How strongly is ¹¹⁵In⁺–¹³²Xe bound?

Let ρ = r/(3.5 Å) > 0 be the scaled separation in ¹¹⁵In⁺–¹³²Xe, and u = 1/ρ. At rotational quantum number J, in cm⁻¹,

H = −B d²/dρ² + BJ(J + 1)u² + V, B = 0.02241, V = −2220u⁴ + 6410u⁶ − 27690u⁸ + 37450u¹⁰ − 19680u¹² + 3740u¹⁴.

B belongs to the reduced mass 61.41 daltons. V was fitted to counterpoise-corrected CCSD(T) energies in a diffuse triple-zeta basis from 2.8 to 7.8 Å (rms error 0.3% of the depth), so its coefficients are not the true long-range constants. The rounded numbers define H, whose continuum starts at 0.

Bound the lowest energy E at J = 0, and find the highest J at which H has a negative eigenvalue. All claims are about this model, not about experiment.

Bounds, including the tabulated min U and any figure marked "at least" or "at most", are rounded outwards (lower ones down, upper ones up). The percentages below come from the printed numbers.

V is lowest at u = 1.0169 (r = 3.442 Å), so E ≥ −2000.73. The harmonic quantum there is 61.18. For any W(u), H = B(−d/dρ + W)(d/dρ + W) + U at J = 0, with U = V − 0.02241(W² + u² dW/du), so E ≥ min U. The wall 3740u¹⁴ keeps U bounded below only if W has degree at most 7, with a top coefficient of at most 409 in size. With a constant and one power, the bounds and their slack (the distance to the best upper bound below, −1970.26922) are:

W | min U | slack/zero-point energy (30.5)
298 − 290u | −1995 | 81%
297 − 290u² | −1988 | 58%
297 − 284u³ | −1981 | 35%
296.7 − 280u⁴ | −1973.7 | 11%
208 − 192u⁵ | −1977.2 | 23%
145 − 132u⁶ | −1981 | 35%
102 − 90u⁷ | −1985 | 48%

The best of these has U ≈ −1972.772 + 1503.466u⁴ + 25.099u⁵ + 6410.000u⁶ − 29446.944u⁸ + 37450.000u¹⁰ − 19680.000u¹² + 3740.000u¹⁴, with minima −1972.77 at u = 0, −1973.60 at u = 1.02 and −1860.09 at u = 1.27. Each row below adds the power for which the search found the highest bound (the time is for its last solution alone):

added | W | min U | slack | time
u | 295.376 + 7.5u − 285u⁴ | −1973.3 | 9.9% | 200 ms
u⁵ | −87.83187 + 746.28532u − 1184.16972u⁴ + 545.29812u⁵ | −1970.26953 | 0.0010% | 400 ms

From above, ρ^1316 exp(−1335.4ρ) has ⟨uⁿ⟩ = 2670.8ⁿ(2632 − n)!/2632!. Its kinetic energy is 15.1895 and ⟨V⟩ = −2359.2034 + 7038.2993 − 31462.3650 + 44100.2291 − 24054.5449 + 4752.1441, so E ≤ −1970.251. With the same exponential, Ritz's method gives −1970.26918 with ρ^1315 to ρ^1318 and −1970.26922 with ρ^1313 to ρ^1322. The dissociation energy of ¹¹⁵In⁺–¹³²Xe thus lies in [1970.26922, 1970.26953] cm⁻¹, at least 98.4% of the well's depth. The harmonic level, min V plus half the quantum or −1970.14, is too high by at least 0.12.

Rotation unbinds the pair once 0.02241J(J + 1) + U/u² ≥ 0 everywhere. With W = 0, V/u² ≥ −2054.416, which rules out J ≥ 303. With W = 281u − 327u⁴,

U/u² ≈ −1775.8132 − 2220.0000u² + 4147.6876u³ + 6410.0000u⁴ − 30086.2789u⁶ + 37450.0000u⁸ − 19680.0000u¹⁰ + 3740.0000u¹² ≥ −2035.5647,

and 0.02241·301·302 = 2037.11382 rules out J ≥ 301. At J = 300, 60 powers of ρ give an energy of at most −7.33. So the last bound rotational level of ¹¹⁵In⁺–¹³²Xe has J = 300.

Gaps and ratios use the printed bounds unless stated. Intermediate decimals and uncertified values are each rounded from full precision, but the harmonic level uses the printed min V and quantum. The final lower bound is that of the W with 4 adjustable terms.